Casimir inequalities for a spin-(½, ½, 1, 1) Heisenberg strip with four sites and two squares per cell

Each cell n ∈ ℤ has spins aₙ, bₙ, cₙ and dₙ of lengths ½, ½, 1 and 1 (ħ = 1), and

H = Σₙ [aₙ·bₙ + aₙ·cₙ + bₙ·dₙ + aₙ·aₙ₊₁ + bₙ·bₙ₊₁ + cₙ·dₙ].

Bound the ground-state energy per cell, e, in exact rationals by adding angular momenta.

Bounds and percentage ranges are rounded outwards (lower ends down, upper ends up), but a fraction's decimal after ≈ is rounded to the nearest. The gap and percentages come from the printed bounds.

Averaged over n, let x = ⟨aₙ·bₙ⟩, y = ⟨aₙ·cₙ + bₙ·dₙ⟩/2, z = ⟨aₙ·aₙ₊₁ + bₙ·bₙ₊₁⟩/2 and u = ⟨cₙ·dₙ⟩, so that e = x + 2y + 2z + u. A block here is two groups of spins, with one coupling inside each and one between them. The pairs in a group of total length A add up to [A(A + 1) − Σs(s + 1)]/2, and groups of lengths A ≥ B have a scalar product in [−B(A + 1), AB]. A block's lowest level, averaged over its images under the lattice's symmetries, is a linear inequality on the means, and a linear program combines these.

Single bonds give x ≥ −3/4, y ≥ −1, z ≥ −3/4 and u ≥ −2, so e ≥ −3/4 − 2 − 3/2 − 2 = −25/4 = −6.25.

Blocks of three spins:
- a₁·(b₁ + a₂) ≥ −½×(1 + 1), so x + z ≥ −1 (the last optimum had −3/2).
- a₁·(c₁ + a₂) ≥ −½×(3/2 + 1), so y + z ≥ −5/4 (was −7/4).
- d₁·(b₁ + c₁) ≥ −1×(3/2 + 1), so y + u ≥ −5/2 (was −3).
Then e = (x + z) + (y + z) + (y + u) ≥ −1 − 5/4 − 5/2 = −19/4 = −4.75. An optimal point is x = −1/2, y = −3/4, z = −1/2, u = −7/4.

Blocks of four spins:
- a₁·(b₁ + c₁ + a₂) ≥ −½×(2 + 1), so x + y + z ≥ −3/2 (was −7/4).
- a₂·(a₁ + b₂ + a₃) ≥ −½×(3/2 + 1), so x + 2z ≥ −5/4 (was −3/2).
- a₂·(a₁ + c₂ + a₃) ≥ −½×(2 + 1), so y + 2z ≥ −3/2 (was −7/4).
Then e = (2/3)(x + y + z) + (1/3)(x + 2z) + (1/3)(y + 2z) + (y + u) ≥ −1 − 5/12 − 1/2 − 5/2 = −53/12 ≈ −4.4167. An optimal point is x = −5/12, y = −2/3, z = −5/12, u = −11/6.

Blocks of five spins:
- a₂·(a₁ + b₂ + c₂ + a₃) ≥ −½×(5/2 + 1), so x + y + 2z ≥ −7/4 (was −23/12).
Then e = (x + y + 2z) + (y + u) ≥ −7/4 − 5/2 = −17/4 = −4.25. An optimal point is x = −3/4, y = −1/2, z = −1/4, u = −2. Such blocks of six gain nothing in x, y, z and u alone.

All two-group blocks of up to six among nine consecutive spins (ordered a₁, b₁, c₁, d₁, a₂, …), with 16 unknowns, stay at −17/4.

From above, take products of blocks in which two groups at full length are coupled to their least total spin. The projection theorem gives the moments, and a bond between blocks has their product. Periods of 1 and 2 cells were searched.
- Single spins, repeated every two cells: point a₁, d₁, b₂, c₂ up and b₁, c₁, a₂, d₂ down. Then x = −1/4, y = −1/2, z = −1/4 and u = −1, so e ≤ −11/4 = −2.75.
- Pairs: nothing lower was found.
- Up to five spins, repeated every cell: couple a₁ + d₁ (spin 3/2) with b₁ + c₁ (spin 3/2) to a singlet, so that, for example, ⟨a₁·b₁⟩ = −5/12, ⟨a₁·c₁⟩ = −5/6 and ⟨c₁·d₁⟩ = −5/3. Then x = −5/12, y = −5/6, z = 0 and u = −5/3, so e ≤ −15/4 = −3.75.

Numerically, locally translation-invariant density matrices on 9 spins certify e ≥ −4.075 (1 s for the best cluster tried), and a matrix-product state of bond dimension 32 certifies e ≤ −3.960 (1 s). The gap between the rational bounds −17/4 and −15/4 is 0.500, about 13% of |e| ≈ 3.960. By the numerical bounds, the rational lower bound's own error is 35 to 58% of that gap.

The matrix-product state has x = −0.370, y = −0.733, z = −0.212 and u = −1.700 (uncertified). Its excess over −17/4, which includes its own error, is the sum of each inequality's slack times its multiplier:

inequality | slack | multiplier | product
x + y + 2z ≥ −7/4 | 0.223 | 1 | 0.223
y + u ≥ −5/2 | 0.067 | 1 | 0.067

These products, from the rounded means, add up to 0.290.

With coupling J on the u bonds, e = x + 2y + 2z + Ju. The inequalities above give:

J | optimal x, y, z, u | e ≥
0 to 1 | −1/4, −1, −1/4, −3/2 | −11/4 − (3/2)J
1 to 4 | −3/4, −1/2, −1/4, −2 | −9/4 − 2J